Bounds on the spin states of an octahedral d⁷ complex

The cluster has seven orbitals and 11 electrons, with model parameters in eV:
- ion A: orbitals xz, yz, xy, z² and x²−y² at ε = −29.8, with z² and x²−y² raised by 2; U = 6, J = 0.8
- ligand L: orbitals z² and x²−y² at ε = 0; no interaction
Each atom has Σ εᵢnᵢ + U Σ nᵢ↑nᵢ↓, plus Kanamori's (U − 5J/2)nᵢnⱼ − 2J Sᵢ·Sⱼ + J(c†ᵢ↑c†ᵢ↓cⱼ↓cⱼ↑ + h.c.) for each pair of its orbitals. The hopping −t Σσ (c†ᵢσ cⱼσ + h.c.) has t = 1.36 for A(z²)–L(z²) and A(x²−y²)–L(x²−y²). Ligand orbitals are named after the d orbitals whose symmetry they share.

E(S) is this finite model's lowest energy with total spin S, measured from −117.8 eV, the rounded minimum without hopping. Which spin is lowest, and how much of the Hilbert space does a proof need?

Bounds are rounded outwards (lower ones down, upper ones up, after a tiny safety margin that can shift even round values). Unless stated otherwise, differences and percentages come from the printed numbers.

Write n(s) for an atom with n electrons and spin s. The atomic multiplets used below are
- A: 7(3/2) at −117.8; 7(1/2) at −116.924, −113.4 and −110.676; 8(1) at −116.8 and −114.8; 8(0) at −115.2, −114.298, −111.2 and −108.102; 9(1/2) at −110.2 and −108.2; 10(0) at −100
- L: 0 for any filling

Sort the states of spin S into classes by the multiplet on each atom. If a state's parts have lengths xₖ, then ⟨H⟩ ≥ Σ fₖxₖ² − 2Σ τₖₗxₖxₗ, where fₖ is class k's atomic energy and τₖₗ, for l < k, is the norm of the hopping between two classes. So this comparison matrix's lowest eigenvalue bounds E(S) from below. H also conserves the parity of the electron count in each of {A(z²), L(z²)}, {A(x²−y²), L(x²−y²)}, A(xz), A(yz) and A(xy), so each parity sector can have its own matrix, and E(S) is at least the least of their bounds. Numerically a lowest state lies in (odd, even, even, even, even) for S = 1/2 and (odd, odd, odd, even, even) for S = 3/2. There the matrix has 11 classes for S = 1/2 and three classes for S = 3/2.

class | A L | f | τ to earlier rows, S = 1/2 | τ to earlier rows, S = 3/2 | x² at the bound, S = 1/2 | true weight
1 | 7(3/2) 4(0) | 0 | no such state | – | – | –
2 | 7(1/2) 4(0) | 0.876 | – | no such state | 0.418 | 0.449
3 | 8(1) 3(1/2) | 1 | 1.62 to 2 | no such state | 0.368 | 0.386
4 | 8(0) 3(1/2) | 2.6 | 1.32 to 2 | no such state | 0.107 | 0.089
5 | 8(1) 3(1/2) | 3 | no such state | 1.92 to 1 | – | –
6 | 8(0) 3(1/2) | 3.502 | 0.986 to 2 | no such state | 0.041 | 0.029
7 | 7(1/2) 4(0) | 4.4 | – | no such state | <10⁻⁵ | <10⁻⁵
8 | 8(0) 3(1/2) | 6.6 | 1.36 to 7 | no such state | <10⁻⁵ | <10⁻⁵
9 | 7(1/2) 4(0) | 7.124 | 0.379 to 3, 0.310 to 4, 0.238 to 6 | no such state | 0.002 | 0.001
10 | 9(1/2) 2(0) | 7.6 | 2.04 to 3, 1.36 to 4, 1.11 to 6 | no such state | 0.045 | 0.029
11 | 9(1/2) 2(1) | 7.6 | 0.680 to 3, 1.67 to 4, 1.11 to 6 | no such state | 0.018 | 0.016
12 | 9(1/2) 2(1) | 9.6 | no such state | 1.92 to 5 | – | –
13 | 8(0) 3(1/2) | 9.698 | 0.0226 to 2, 1.32 to 9, 0.395 to 10, 0.395 to 11 | no such state | 0.0004 | 0.0001
14 | 10(0) 1(1/2) | 17.8 | 1.67 to 10, 1.67 to 11 | no such state | 0.0009 | 0.0007

With their entries unrounded, the matrices' lowest eigenvalues are at least −1.625 and −1.011. Next, keep all states below a cut in f. Alone they give an upper bound. Keeping their coupling to the rest, whose own block is replaced by floors from its comparison matrix, gives a lower bound. For S = 1/2 the cuts keep 2, 17, 68 and 110 of 112 states. The last row is a verified diagonalization, and the others took 0.2 s in all.

method | E(1/2) | E(3/2)
classes by charge alone | ≥ −1.846 | ≥ −1.647
classes by multiplet | ≥ −1.625 | ≥ −1.011
classes by multiplet and parity | ≥ −1.625 | ≥ −1.011
cut at 1 eV | [−1.625, 0.876] | [−1.011, 0.001]
cut at 3 eV | [−1.625, −0.959] | [−1.011, 0.001]
cut at 6 eV | [−1.514, −1.078] | [−1.011, −0.939]
cut at 10 eV | [−1.468, −1.455] | [−1.011, −1.010]
all states | [−1.4678, −1.4677] | [−1.0103, −1.0102]

For S = 1/2 the multiplet bound in the sector shown misses the last row's upper end by 0.1573 eV, or 11% of |E(1/2)|, which measures the gain from hopping. Making the true state's couplings between classes all negative accounts for 4% of the unrounded slack; that part is interference around loops of classes. The ground state is a doublet, and the quartet is 457.4 to 457.6 meV higher. Given its upper bound, the rows down to classes by multiplet already exclude the other spin shown.

With every hopping scaled, the bound by multiplet and parity and a numerical eigenvector give these brackets.

factor | E(1/2) | E(3/2) | width/|E(1/2)|
0.25 | [0.4594, 0.4636] | [−0.07576, −0.07575] | –
0.5 | [−0.136, −0.106] | [−0.28938, −0.28937] | 28%
1.5 | [−3.384, −3.020] | [−1.96203, −1.96202] | 12%
2 | [−5.304, −4.693] | [−3.03926, −3.03925] | 13%